Slowest relaxation of exchange of quanta between equally spaced levels

N particles react by
A + C ⇌ 2B, k = 1 forward, 6 back
A + D ⇌ B + C, k = 3 forward, 2 back
A + E ⇌ B + D, k = 1 forward, 4 back
A + E ⇌ 2C, k = 9 forward, 4 back
B + D ⇌ 2C, k = 9 forward, 1 back
B + E ⇌ C + D, k = 3 forward, 2 back
C + E ⇌ 2D, k = 1 forward, 6 back
at rates k·nn′/N, or k·n(n − 1)/N for like reactants. Bound the master equation's least nonzero decay rate Δ, over all compositions, as N → ∞.

All bounds are rounded outwards (lower ones down, upper ones up).

Write dp/dt = −Hp/N. Detailed balance holds at A:B:C:D:E = 2:1:3:1:2, so H is similar to a sum of positive terms hᵢⱼ, one for each pair of particles. It conserves n(B) + 2n(C) + 3n(D) + 4n(E). Two particles: H = [[1,−12], [−1,12]] on AC,BB; H = [[3,−2], [−3,2]] on AD,BC; H = [[10,−4,−8], [−1,13,−2], [−9,−9,10]] on AE,BD,CC; H = [[3,−2], [−3,2]] on BE,CD; H = [[1,−12], [−1,12]] on CE,DD; and H = 0 on any other pair. So a pair term has norm 19.

Upper bounds. The fractions obey a′ = −ac − 3ad − 10ae + 6b² + 2bc + 4bd + 4c², b′ = 2ac + 3ad + ae − 12b² − 2bc − 13bd − 3be + c² + 2cd, c′ = −ac + 3ad + 18ae + 6b² − 2bc + 18bd + 3be − 10c² − 2cd − ce + 6d², d′ = −3ad + ae + 2bc − 13bd + 3be + c² − 2cd + 2ce − 12d², e′ = −10ae + 4bd − 3be + 4c² + 2cd − ce + 6d². Near an equilibrium, linear observables are eigenfunctions up to an error of order 1/√N, so each nonzero eigenvalue x of the linearized dynamics is at least Δ. Among the species present, its matrix is minus the Jacobian. For absent species it is instead minus the rate matrix of one such particle in that background, which counts as lost when a reaction leaves two of them. A search for equilibria with low x gave these examples. By composition A:B:C:D:E,
1:0:0:0:0 has [[0,0,0,0,0], [0,0,0,0,0], [0,0,1,0,0], [0,0,0,3,0], [0,0,0,0,10]], x²(x − 1)(x − 3)(x − 10) = 0, so Δ ≤ 1.
0:0:0:0:1 has [[10,0,0,0,0], [0,3,0,0,0], [0,0,1,0,0], [0,0,0,0,0], [0,0,0,0,0]], x²(x − 1)(x − 3)(x − 10) = 0, so Δ ≤ 1.
1:3:54:108:1296 has [[13338,−576,−437,−9,10], [−1728,5472,−320,−72,8], [−23598,−5760,2599,−1245,27], [−972,−2592,−2490,2742,−118], [12960,3456,648,−1416,73]]/1462, so Δ ≤ 2.678.
2:1:3:1:2 has [[26,−22,−24,2,20], [−11,49,−10,1,1], [−36,−30,68,−30,−36], [1,1,−10,49,−11], [20,2,−24,−22,26]]/9, x²(x − 6)(9x² − 164x + 700) = 0, so Δ ≤ 6.
1:1:6:4:16 has [[178,−40,−49,−1,10], [−40,136,−20,−2,2], [−294,−120,147,−57,−15], [−4,−8,−38,124,−16], [160,32,−40,−64,19]]/28, x²(10976x³ − 236768x² + 1606710x − 3480975) = 0, so Δ ≤ 4.921.

Lower bounds. H² sums products of pair terms that coincide (≥ 0), share one particle (T) or are disjoint (R ≥ 0). If T + tR ≥ κH for n particles and some fixed t, averaging over the n-subsets of N particles gives T + tR(n − 3)/(N − 3) ≥ κH(N − 2)/(n − 2). For large N the left side is at most H², so Δ ≥ κ/(n − 2). For n = 3, κ is the least generalized eigenvalue away from the zero mode. On the classes of connected states on which H acts, leaving out repeated spectra:
AAC,ABB: H = [[2,−12], [−2,12]], T = [[2,−12], [−2,12]], κ = 1
AAD,ABC,BBB: H = [[6,−2,0], [−6,3,−36], [0,−1,36]], T = [[18,−8,72], [−24,34,−936], [6,−26,864]], κ² − 27κ + 70 = 0, κ = (27 − √449)/2
AAE,ABD,ACC,BBC: H = [[20,−4,−8,0], [−2,16,−2,−4], [−18,−9,12,−12], [0,−3,−2,16]], T = [[200,−52,−96,112], [−26,88,6,−84], [−216,27,114,−144], [42,−63,−24,116]], 11κ³ − 234κ² + 1331κ − 1804 = 0, κ = 1.981
ABE,ACD,BBD,BCC: H = [[13,−2,−8,−8], [−3,6,−12,−4], [−1,−1,38,−2], [−9,−3,−18,14]], T = [[64,4,−200,−40], [6,28,−276,−12], [−25,−23,962,−54], [−45,−9,−486,106]], 69κ³ − 2384κ² + 17439κ − 33604 = 0, κ = 3.189
ACE,ADD,BBE,BCD,CCC: H = [[12,−12,−12,−4,−24], [−1,18,0,−2,0], [−1,0,18,−2,0], [−1,−6,−6,17,−6], [−9,0,0,−9,30]], T = [[186,−180,−180,168,−528], [−15,162,24,−56,36], [−15,24,162,−56,36], [42,−168,−168,160,−144], [−198,162,162,−216,600]], (3κ − 23)(26κ³ − 907κ² + 8025κ − 14376) = 0, κ = 2.395
So Δ ≥ 1.

Lower bounds on Δ as n grows. Knabe's version uses only the n-particle gap ε and the pair term's norm, and the other columns are κ/(n − 2):
n | largest matrix | gap ε of H ≥ | Knabe (ε − 19)/(n − 2) | t = 0 | t = 1 | t = 100 | seconds
3 | 5 | 7.931 | none | 1 | 1 | 1 | 0.08
4 | 8 | 10.85 | none | 1 | 1 | 1 | 0.1
5 | 12 | 13.76 | none | 1 | 1 | 1 | 0.1
7 | 24 | 18 | none | 1 | 1 | 1 | 0.3
10 | 55 | 21 | 1/4 | 1 | 1 | 1 | 1
15 | 150 | 25.99 | 0.537 | 0.999999 | 0.999999 | 0.999999 | 2

So Δ = 1 exactly. A worst state (uncertified) at n = 15, t = 100 has mean composition 90:6:4:≈0:≈0%, against 100:0:0:0:0% for the nearest tied best equilibrium above.